An off-centre donor in a parabolic well

The confinement has ω_z = 0.5. In effective atomic units and without spin, H = ½p² + 0.125(z − 2)² − 1/r. Enclose E, the lowest level with L_z = m = 0, in the 3D continuum.

Bounds, including intermediate ones, are rounded outwards (lower ones down, upper ones up), and each ε up to which W ≥ 0 is proved is rounded down. Gaps and percentages come from the printed numbers.

Expanded, H = H₀ − 1/r with H₀ = ½p² + 0.125z² − ½z + 0.5. Its spectrum in the sector starts at E₀ = 0.5·0.5 = 0.25.

Dropping the harmonic terms leaves the Coulomb level n = 1, so E ≥ −1/2. Giving 0.47p² to the attraction puts its level n = 1 at −0.5/0.94. Then H₀ − 0.47p² starts at 0.25·√0.06 ≥ 0.0612. Together, E ≥ −0.4708. From above, the trial function e^(−λr) with nℓ = 1s has ⟨H⟩ = 0.5λ² − λ + 0.5 + 0.125/λ², and λ = 1.2 gives E ≤ 0.1069.

To prove E ≥ ε, show that H − ε has no negative eigenvalue. For a share t of the kinetic energy, write H − ε = [t(p² + λ²)/2 − 1/r] + W. The bracket is diagonal in the Sturmians, which are Coulomb functions with the common exponent λ and ⟨1/r⟩ = 1. Its entries are tλn − 1, with n = radial nodes + ℓ + 1, so only the first few are negative. If W ≥ 0, then W ≥ WP(PWP)⁻¹PW for any projector P (Aronszajn), and with P on a few Sturmians that leaves a finite matrix. For one function φ, with w = ⟨s, Wφ⟩ on each Sturmian s, the determinant changes sign, so that one negative eigenvalue is lifted, if ⟨φ, Wφ⟩ + Σw²/(tλn − 1) < 0. Sturmians left out of a table have w = 0.

Take t = 0.41, λ = 1.5 and ε = −0.27. Then H₀ − 0.205p² starts at 0.25·√0.59 ≥ 0.19202. That is at least ε + tλ²/2 = 0.19125, so W ≥ 0. For the single Sturmian φ with nℓ = 1s,
  Wφ = [0.885/r − 0.355 + 0.125z² − ½z]φ.
The table has each operator's element between s and φ at λ = 1. By scaling, w is their sum with the weights −0.355/1.5 ≈ −0.23667, 0.125/1.5³ ≈ 0.037037 and −0.5/1.5² ≈ −0.22222, plus 0.885 for s = φ.
s (nℓ) | overlap | z² | z | w | tλn − 1 | w²/(tλn − 1)
1s | 1 | 1 | 0 | 0.6854 | −0.385 | −1.220
2s | −√2/2 | −3√2/2 | 0 | 0.08878 | 0.23 | 0.03427
2p | 0 | 0 | √2 | −0.3143 | 0.23 | 0.4295
3s | 0 | √3 | 0 | 0.06415 | 0.845 | 0.0049
3p | 0 | 0 | −√2/2 | 0.1571 | 0.845 | 0.02921
3d | 0 | √6 | 0 | 0.09072 | 0.845 | 0.009740
4s | 0 | −1/2 | 0 | −0.01852 | 1.46 | 2.3e-4
4d | 0 | −1 | 0 | −0.03704 | 1.46 | 9.4e-4
The last column and ⟨φ, Wφ⟩ = 0.6854 add up to −0.026 < 0. That lifts the bracket's only negative entry, so E ≥ −0.27.

A mixture φ = Σ c·s does better, at t = 0.46, λ = 1.2 and ε = −0.155. Then H₀ − 0.23p² starts at 0.25·√0.54 ≥ 0.18371. That covers ε + tλ²/2 = 0.1762. With ⟨X⟩ for ⟨s, Xφ⟩ at λ = 1.2,
  w = ⟨s, Wφ⟩ = 0.648·n·c − 0.065⟨1⟩ + 0.125⟨z²⟩ − 0.5⟨z⟩.
s (nℓ) | c | ⟨1⟩ | ⟨z²⟩ | ⟨z⟩ | w | tλn − 1 | w²/(tλn − 1)
1s | 10 | 8.9226 | 7.0147 | 2.9463 | 5.3037 | −0.448 | −62.788
2s | −1 | −7.5592 | −16.327 | −6.2500 | 0.27947 | 0.104 | 0.75100
2p | 3 | 5.000000 | 15.62500 | 11.90426 | −0.43601 | 0.104 | 1.8279
3s | 0 | 1.02062 | 15.6936 | 5.10310 | −0.65619 | 0.656 | 0.65638
3p | 0 | −2.5000 | −23.438 | −7.6882 | 1.0769 | 0.656 | 1.7679
3d | 0 | 0 | 19.187 | 7.2169 | −1.2101 | 0.656 | 2.2322
4s | 0 | 0 | −6.57637 | −1.47314 | −0.085476 | 1.208 | 0.00605
4p | 0 | 0 | 14.823 | 1.0980 | 1.3039 | 1.208 | 1.4074
4d | 0 | 0 | −10.6975 | −2.94628 | 0.13595 | 1.208 | 0.0153
4f | 0 | 0 | 13.176 | 0 | 1.6470 | 1.208 | 2.2455
5s | 0 | 0 | 0.91501 | 0 | 0.11438 | 1.76 | 0.00743
5p | 0 | 0 | −3.4939 | 0 | −0.43674 | 1.76 | 0.108
5d | 0 | 0 | 1.5311 | 0 | 0.19139 | 1.76 | 0.0208
5f | 0 | 0 | −4.6585 | 0 | −0.58231 | 1.76 | 0.193
Here Σ cw = 51.45 and the last column sums to −51.55. Their total is negative, so E ≥ −0.155.

Now P takes all Sturmians with n ≤ N. The upper bound is Rayleigh–Ritz's in the same shells, with its own λ, and both are checked in interval arithmetic.
N | functions | λ | t | lower | upper | gap/binding | seconds, given λ
1 | 1 | 1.4 | 0.46 | −0.27 | 0.11 | 1.0 | 0.01
2 | 3 | 1.2 | 0.46 | −0.153 | −0.102 | 0.13 | 0.02
3 | 6 | 1.5 | 0.31 | −0.145 | −0.119 | 0.068 | 0.02
5 | 15 | 1.5 | 0.3 | −0.1334 | −0.1295 | 0.010 | 0.02
7 | 28 | 1.5 | 0.3 | −0.13166 | −0.13105 | 0.0016 | 0.02
10 | 55 | 1.5 | 0.3 | −0.131318 | −0.131239 | 2.1e-4 | 0.02
14 | 105 | 2 | 0.178 | −0.1312644 | −0.13126242 | 5.2e-6 | 0.06
20 | 210 | 2 | 0.17 | −0.131262930 | −0.131262899 | 8.1e-8 | 0.1
The binding energy obeys 0.381262899 ≤ E₀ − E ≤ 0.381262930, and relative gaps use its lower end. The earlier lower bounds fall short of the best upper one by 96.7% (free atom), 89% (shared kinetic energy), 36% (one-function projection) and 6.2% (mixture). For a host like GaAs (mass 0.067, permittivity 12.5) the energy unit is 11.7 meV, so this level lies about 4.46 meV below E₀.

Perturbation theory from −1/2 adds 0.625 at first order, and −43/768 (ℓ = 0), −0.5625 (ℓ = 1) and −5/96 (ℓ = 2) at second order. Its total, −0.546, is below the best lower bound by 109% of the binding energy.

Keeping only the lowest angular momenta, at N = 10 and the same λ, with t searched afresh:
max ℓ | its weight in ψ at N = 20 (uncertified) | lower | upper
0 | 0.7308 | −0.26 | 0.10
1 | 0.2525 | −0.154 | −0.111
2 | 0.0068 | −0.1359 | −0.1236
3 | 0.0077 | −0.1345 | −0.1279
4 | 0.0016 | −0.13181 | −0.13058

At N = 10 and λ = 1.5, a small t leaves more Sturmians with tλn < 1, and a large t makes W ≥ 0 fail sooner:
t | 1/(tλ) | W ≥ 0 is proved up to ε = | lower
0.03 | 22.2 | 0.2124 | none found
0.07 | 9.52 | 0.1623 | −0.142
0.2 | 3.33 | −0.0014 | −0.13143
0.3 | 2.22 | −0.1284 | −0.131318
0.59 | 1.13 | −0.5037 | −0.504

The best Ritz function's moments (uncertified), with the first trial's in brackets, are ⟨1/r⟩ ≈ 0.721 (1.20), ⟨x² + y²⟩ ≈ 3.25 (1.39), ⟨z²⟩ ≈ 2.35 (0.694) and ⟨z⟩ ≈ 1.14 (0).

Other levels, bounded the same way:
sector | level | lower | upper | level − E ≥ | ≤
m = 1 | 1 | 0.11004 | 0.11006 | 0.24130 | 0.24133
m = 2 | 1 | 0.1785 | 0.1805 | 0.3097 | 0.3118

The sector's lowest level of H + gz is concave in g, and its slope is the mean ⟨z⟩. So the chords between lower bounds at ±g and E ≤ −0.131262899 enclose that mean.
g | lower at g | lower at −g | mean ≥ | ≤
0.1 | −0.038263640 | −0.272876928 | 0.92 | 1.42
0.01 | −0.120070843 | −0.142941987 | 1.119 | 1.168
0.002 | −0.128986158 | −0.133559180 | 1.1383 | 1.1482